Extended Bose–Hubbard model on the simple orthorhombic lattice at filling 1/3

Each site of the infinite simple orthorhombic lattice holds any number of bosons, n = b†b. A site has 2 a-axis bonds, 2 b-axis bonds and 2 c-axis bonds.
H = −Σ_a-axis K_ij − ¼ Σ_b-axis K_ij − ½ Σ_c-axis K_ij + (3/2) Σ_a-axis n_i n_j + (3/8) Σ_b-axis n_i n_j + ¾ Σ_c-axis n_i n_j + Σ u_i, with K_ij = b_i†b_j + h.c. and u = 2n(n − 1).
Bound e, the lowest energy per site at mean density ⟨n⟩ = 1/3.

Bounds and percentage ranges are rounded outwards (lower ends down, upper ends up). Gaps and other percentages come from the printed numbers.

Anderson's bound writes H as a sum of overlapping cluster Hamiltonians h, each at least its lowest level. A chemical potential handles the density: replacing u by v = u + 3.5n shifts e by 7/6. Each h conserves N = Σ n, so small N can be diagonalized (levels at or near the minimum are rounded down, to certified floors). For the tail of large N, h is bounded by a sum of one-site floors, since ±K_ij ≤ n_i + n_j, and n_i n_j ≥ 0.
An a-axis bond has h = −K₁₂ + (3/2)n₁n₂ + (2/7)(v₁ + v₂). On |1, 1⟩, |2, 0⟩ (symmetrized) it is [7/2, −2; −2, 22/7]. For N = 0…2 the lowest levels are 0, −0.0001, 1.313. For whole n the floor is (4/7)n² − (4/7)n ≥ 0 on each end, so h ≥ 0 for all N.
A b-axis bond has 1/4 times the h of an a-axis bond.
A c-axis bond has 1/2 times the h of an a-axis bond.
So e ≥ −7/6 − 0.0001 − 0.0001 − 0.0001 ≥ −1.167.

For the star of bonds around a site, let h be 0.58u + 0.8n at the centre, plus the mean of 0.18u + 0.42n − K + 1.5n n_centre over its 2 a-axis neighbours, plus the mean of 0.09u − 0.25K + 0.375n n_centre over its 2 b-axis neighbours, plus the mean of 0.15u + 0.1n − 0.5K + 0.75n n_centre over its 2 c-axis neighbours. For N = 0…5 the lowest levels are 0, −0.392, −0.4706, −0.4699, −0.421, −0.322, and none is below −0.169 from there to N = 16. For whole n the floor is 1.16n² − 2.11n ≥ 0.41n − 1.36 on the centre, 0.18n² − 0.47n ≥ 0.41n − 1.04 on each of 2 tips, 0.09n² − 0.215n ≥ 0.41n − 1.065 on each of 2 tips and 0.15n² − 0.35n ≥ 0.41n − 0.93 on each of 2 tips, so h ≥ 0.41N − 7.43, which is at least −0.46 from N = 17 on. The stars add up to H with u replaced by u + 1.32n, so e ≥ −0.44 − 0.4706 ≥ −0.911.

Trial states bound e from above. The best Gutzwiller product of one-site states that was found has probabilities P(0), P(1), … ≈ 0.691, 0.286, 0.023, <0.001, … with |⟨b⟩| = 0.57. From its unrounded amplitudes, on-site energy 0.099, neighbours' interaction 0.292 and hopping −1.118 give e ≤ −0.727. Products of clusters of 2 sites, holding 1/2 of the a-axis bonds, give −0.752. Those of 4 sites, holding 3/4 of the a-axis bonds, give −0.766.

In the table, a cluster's bonds first have equal weights within a class, each with its share of its ends. Then each u, n, K_ij and n_i n_j gets its own weight. The chemical potential is optimized for every entry. Sectors up to the listed N are certified one by one, on symmetric states, which hold the lowest level by Perron–Frobenius. An asterisk means that the tail's floor is reached, so a higher N could do better. Gaps from the reweighted bounds to −0.766 are relative to T = 1.10, the size of the hopping energy in the cluster product.
clusters | sites | N ≤ | states in the largest sector | e ≥ (equal) | e ≥ (reweighted) | gap | seconds
bonds | 2, 2, 2 | 24 | 13 | −1.167 | −1.167 | 36% | 0.2
4-rings | 4, 4, 4 | 6 | 24 | −1.049 | −1.003 | 22% | 0.2
stars | 7 | 16 | 14223 | −0.932 | −0.911* | 13% | 5

For the stars, leaving the weights of n or of u unoptimized gives −0.929 or −0.912. With all weights free, also making equivalent sites agree on every P(n) up to n = 4 adds nothing visible. Thus −0.911 ≤ e ≤ −0.766, and the Gutzwiller bound is too high by 3.5% to 17% of T.

With the hopping scaled by s, using reweighted 4-rings:
s | e ≥ | Gutzwiller e ≤ | its largest |⟨b⟩|
1/4 | −0.194 | −0.027 | 0.52
1/2 | −0.446 | −0.181 | 0.55
3/4 | −0.720 | −0.450 | 0.56
5/4 | −1.289 | −1.008 | 0.57
3/2 | −1.577 | −1.292 | 0.57
2 | −2.155 | −1.865 | 0.57
As e is concave in s, the true hopping energy at s = 1 is at least (−2.155 + 0.766)/1 = −1.389 and at most (−0.766 + 0.194)/0.75 < −0.762.